Closed-form bounds for 1-phenylhexatriene in the Hubbard model

The molecule is C₁₂H₁₂, with the SMILES C=CC=CC=Cc1ccccc1. Its 12 carbons, numbered in that order, have one π orbital each, and the 12 bonds are 1–2–…–12 and 7–12. The Hamiltonian is H = −t Σ hᵢⱼ + U Σ nᵢ↑nᵢ↓, where hᵢⱼ = Σσ (c†ᵢσ cⱼσ + h.c.) hops along a bond. Here t = 1 and U = 2.4, so energies are in units of t.

We bracket E₀, the lowest energy of this finite lattice model with 12 π electrons, from the bond graph and its spectrum. Working figures are rounded, while bounds come from interval arithmetic.

Bounds are rounded outwards (lower ones down, upper ones up), and working figures to the nearest. Gaps and percentages come from the printed bounds, and a percentage after “at least” is rounded down.

The graph is bipartite, with the six atoms 1, 3, 5, 7, 9 and 11 on one sublattice and six on the other, so by Lieb's theorem the ground state has spin 0. Its adjacency matrix A has no zero eigenvalues, and the eigenvalues are ±x, where y = x² solves y⁶ − 12y⁵ + 53y⁴ − 108y³ + 104y² − 42y + 4 = 0. So x = 2.1576, 1.7919, 1.4142, 1 (twice) and 0.3658. Dropping the repulsion gives E₀ ≥ −2Σx ≥ −15.460.

Langer and Mattis's bound splits H − 7.2 by spin, into two copies of Tσ + 0.6Σsᵢ(nᵢσ − ½), where Tσ is one spin's hopping and sᵢ = 2nᵢ,−σ − 1 = ±1 is conserved. With s the diagonal matrix of those signs, each is at least −½tr√(A² + 0.36 − 0.6(As + sA)). Changing sign on one sublattice reverses only the last term, so by concavity it can be dropped:
E₀ ≥ 7.2 − tr√(A² + 0.36) ≈ 7.2 − 2(2.2395 + 1.8897 + 1.5362 + 2×1.1662 + 0.7027) = −10.2010, and the certified bound is E₀ ≥ −10.201.

Counting closed walks avoids the eigenvalues. From tr A² = 24, Jensen's inequality gives E₀ ≥ 7.2 − 12√(2 + 0.36) ≥ −11.235. The graph has 12 bonds, 13 two-bond paths, 14 three-bond paths, one three-armed star and one 6-cycle, so tr A⁴ = 2×12 + 4×13 = 76 and tr A⁶ = 2×12 + 12×13 + 6×14 + 12×1 + 12×1 = 288. The Gauss rule with these moments of y = x² has nodes at the roots of 21y² − 102y + 71, 0.8421 and 4.0151, with weights 7.6208 and 4.3792. It can only overestimate √(y + 0.36), whose fourth derivative is negative, so E₀ ≥ −10.316, which recovers 89% of the 1.034 that Jensen lost.

For upper bounds, let the two spins fill the negative levels of −A with opposite staggered potentials ±Δ. At Δ = 0.5, with ω = √(x² + Δ²), each eigenvalue ±x contributes −x²/ω to the hopping energy and Δ/ω to the total staggered moment.

x | eigenvalues | ω | x²/ω | Δ/ω
2.1576 | 2 | 2.2148 | 2.1019 | 0.2258
1.7919 | 2 | 1.8604 | 1.7259 | 0.2688
1.4142 | 2 | 1.5000 | 1.3333 | 0.3333
1.0000 | 4 | 1.1180 | 0.8945 | 0.4472
0.3658 | 2 | 0.6195 | 0.2160 | 0.8071

The hopping energy is −14.3322, and the moment per atom is m = 0.42157. Each atom's double occupancy is (1 − mᵢ²)/4, and uneven moments only lower the total, so this spin-density wave's repulsion is at most 7.2(1 − m²) ≈ 5.9204, and E₀ ≤ −8.411. A self-consistent unrestricted determinant reaches −8.454, with |n↑ − n↓| = 0.66 (1), 0.52 (6), 0.49 (3), 0.48 (4), 0.45 (2), 0.44 (5), 0.35 (8, 12), 0.33 (10), 0.30 (9, 11) and 0.26 (7) on the atoms in brackets.

The free determinant Φ can also be mixed with Σ(nᵢ↑ − ½)(nᵢ↓ − ½)Φ. Φ's bond orders pᵢⱼ = (sign A)ᵢⱼ are 0.864 (1–2), 0.493 (2–3), 0.763 (3–4), 0.521 (4–5), 0.776 (5–6), 0.446 (6–7), 0.595 (7–8), 0.683 (8–9) and 0.655 (9–10) up to symmetry. Before rounding, they have Σp⁴ = 2.558 over all pairs and Σp³ = 3.528 over bonds. By Wick's theorem the new state has norm² v = (12 + 2×2.558)/16 = 1.070, and lies (15.459 + 2×3.528)/(4v) = 5.261 above Φ. This two-state mixture has about −8.259 + 2.6305 − √(2.6305² + 5.76v), and gives E₀ ≤ −9.245.

With the two-state mixture, −10.201 ≤ E₀ ≤ −9.245, a gap of 10% of that state's binding energy from separate atoms. A Lanczos vector over 853,776 determinants reaches −9.567, so at least 33% of that gap is on the upper side. Redoing the closed-form constructions at other U, with Δ retuned (to 0, the free determinant, for U ≤ 1), gives:

U | E₀ ≥ | ≤ spin-density wave | ≤ two-state mixture | gap to the best of these
0.5 | −14.059 | −13.959 | −14.009 | 0.36%
1 | −12.845 | −12.459 | −12.655 | 1.5%
2 | −10.862 | −9.469 | −10.174 | 6.8%
4 | −8.111 | −5.603 | −5.731 | 42%
8 | −5.165 | −2.946 | 2.490 | 75%
16 | −2.867 | −1.493 | 18.416 | 92%